Certifying the spin gap of an 11-site piece of the triangular lattice in the Hubbard model

The sites, with one orbital each, lie on a triangular grid:

 1   2       3
   4   5   6   7   8
 9  10          11

The 16 nearest-neighbour bonds are 1–2, 4–5–6–7–8, 9–10, 1–4, 2–4, 2–5, 3–6, 3–7, 4–9, 4–10, 5–10, 7–11 and 8–11. The Hamiltonian is H = −t Σ hᵢⱼ + U Σ nᵢ↑nᵢ↓, where hᵢⱼ = Σσ (c†ᵢσ cⱼσ + h.c.) hops along a bond. Here t = 1 and U = 4, so energies are in units of t.

For 13 electrons in this finite lattice model, E(S) is the lowest energy with total spin S. Which spin lies lowest, and by how much?

Bounds are rounded outwards (lower ones down, upper ones up). Gaps and ratios come from the rounded numbers.

The one-electron levels are −3.312, −2.562, −1.134, −1, −0.168, 1 (three times), 1.502, 1.562 and 2.111, so 13 free electrons leave an open shell, with three in the three orbitals at 1. That level is spanned by |1⟩ − |2⟩ − |3⟩ + |6⟩, |1⟩ − |2⟩ − |9⟩ + |10⟩ and |8⟩ − |11⟩. The table has the first four of the five possible spins.

S | multiplets | free electrons | E(S) ≤ (Lanczos vector)
1/2 | 76,230 | −13.35 | −0.954
3/2 | 58,080 | −13.35 | −0.880
5/2 | 16,335 | −11.68 | −0.120
7/2 | 1,760 | −9.12 | 0.817

The trial states suggest Δ = E(3/2) − E(1/2) ≈ 0.074, but a positive lower bound on Δ needs a lower bound on E(3/2) above −0.954. We minimize ⟨H⟩ over moments for which ⟨A†B⟩ is a positive semidefinite matrix, and verify the dual solution in interval arithmetic. The sector enters as ⟨A†Z⟩ = 0 for Z = Σnᵢ − 13 and the total Sᶻ − S and S⁺, which annihilate a multiplet's top state. Moments are averaged over the four permutations of the sites that preserve H. Rung 0 draws A and B from 1, cᵢσ, nᵢ, nᵢ↑nᵢ↓, cᵢ↑cᵢ↓ and the spins Sᵢ, and each later rung adds a family, all together with adjoints, spin-rotated images and i ↔ j.

rung | added | moments | seconds | E(1/2) ≥ | E(3/2) ≥ | Δ ≥ | Δ ≤
0 | – | 431 and 431 | 0.3 | −5.096 | −5.096 | −4.142 | 4.216
1 | nᵢ↓cᵢ↑ on the 11 sites | 617 and 617 | 0.4 | −2.668 | −2.182 | −1.228 | 1.788
2 | Sᶻᵢcⱼ↑ + S⁻ᵢcⱼ↓ on the 16 bonds | 1660 and 1660 | 3.9 | −1.522 | −1.362 | −0.408 | 0.642
3 | Sᶻᵢcₖ↑ + S⁻ᵢcₖ↓ on the 15 pairs i, k two bonds apart | 3302 and 3302 | 26 | −1.353 | −1.225 | −0.271 | 0.473

No rung proves Δ > 0: the last leaves 0.345 between the bounds on E(3/2), which is 4.7 times the expected gap. The differences of each rung's two lower bounds, 0.486, 0.160 and 0.128 from rung 1 on, are only estimates. At rung 2, a rotation-invariant mixture with only ⟨S²⟩ ≥ 15/4 has 821 moments and gives E(3/2) ≥ −1.528, a loss of 0.166. Keeping Sᶻ = 3/2 but dropping the condition on S⁺ gives −1.362, with no loss at these digits.

Some uncertified moments at rung 3, beside the symmetry-averaged trial states', are:

moment | S = 1/2, optimum | S = 1/2, trial | S = 3/2, optimum | S = 3/2, trial
⟨Sᶻ₁⟩ | 0.072 | 0.189 | 0.179 | 0.244
⟨Sᶻ₂⟩ | 0.055 | 0.114 | 0.170 | 0.164
⟨Sᶻ₃⟩ | 0.019 | 0.101 | 0.163 | 0.150
⟨Sᶻ₄⟩ | 0.001 | −0.048 | 0.035 | −0.058
⟨Sᶻ₅⟩ | −0.011 | −0.069 | −0.026 | −0.096
⟨Sᶻ₆⟩ | 0.032 | 0.103 | 0.135 | 0.195
⟨Sᶻ₇⟩ | −0.003 | −0.004 | 0.002 | −0.027
⟨Sᶻ₈⟩ | 0.104 | −0.095 | 0.247 | 0.260
⟨h₁₂⟩ | 0.661 | 0.488 | 0.618 | 0.484
⟨h₁₄⟩ | 0.867 | 0.934 | 0.875 | 0.931
⟨h₂₄⟩ | 0.542 | 0.711 | 0.566 | 0.714
⟨h₂₅⟩ | 0.767 | 0.786 | 0.760 | 0.759
⟨h₃₆⟩ | 0.605 | 0.500 | 0.598 | 0.526
⟨h₃₇⟩ | 0.875 | 0.914 | 0.864 | 0.970
⟨h₄₅⟩ | 0.354 | 0.294 | 0.349 | 0.299
⟨h₅₆⟩ | 0.956 | 0.893 | 0.957 | 0.945
electrons per orbital at −0.168 | 1.760 | 1.732 | 1.712 | 1.739
electrons per orbital at 1.000 | 0.890 | 0.999 | 0.922 | 0.997
electrons per orbital at 1.502 | 0.374 | 0.251 | 0.360 | 0.256
electrons per orbital at 1.562 | 0.421 | 0.253 | 0.401 | 0.250
electrons per orbital at 2.111 | 0.185 | 0.197 | 0.182 | 0.198

For other values of U the first rungs give these lower bounds on Δ.

U | E(1/2) ≤ | E(3/2) ≤ | difference | rung 1 | rung 2
−8 | −53.974 | −48.440 | 5.534 | 4.061 | 4.317
−2 | −22.202 | −21.204 | 0.998 | 0.672 | 0.790
1 | −9.823 | −9.812 | 0.011 | −0.131 | −0.040
2 | −6.601 | −6.567 | 0.034 | −0.463 | −0.149
8 | 8.539 | 8.623 | 0.084 | −2.085 | −0.637
16 | 25.414 | 25.491 | 0.077 | −2.520 | −0.707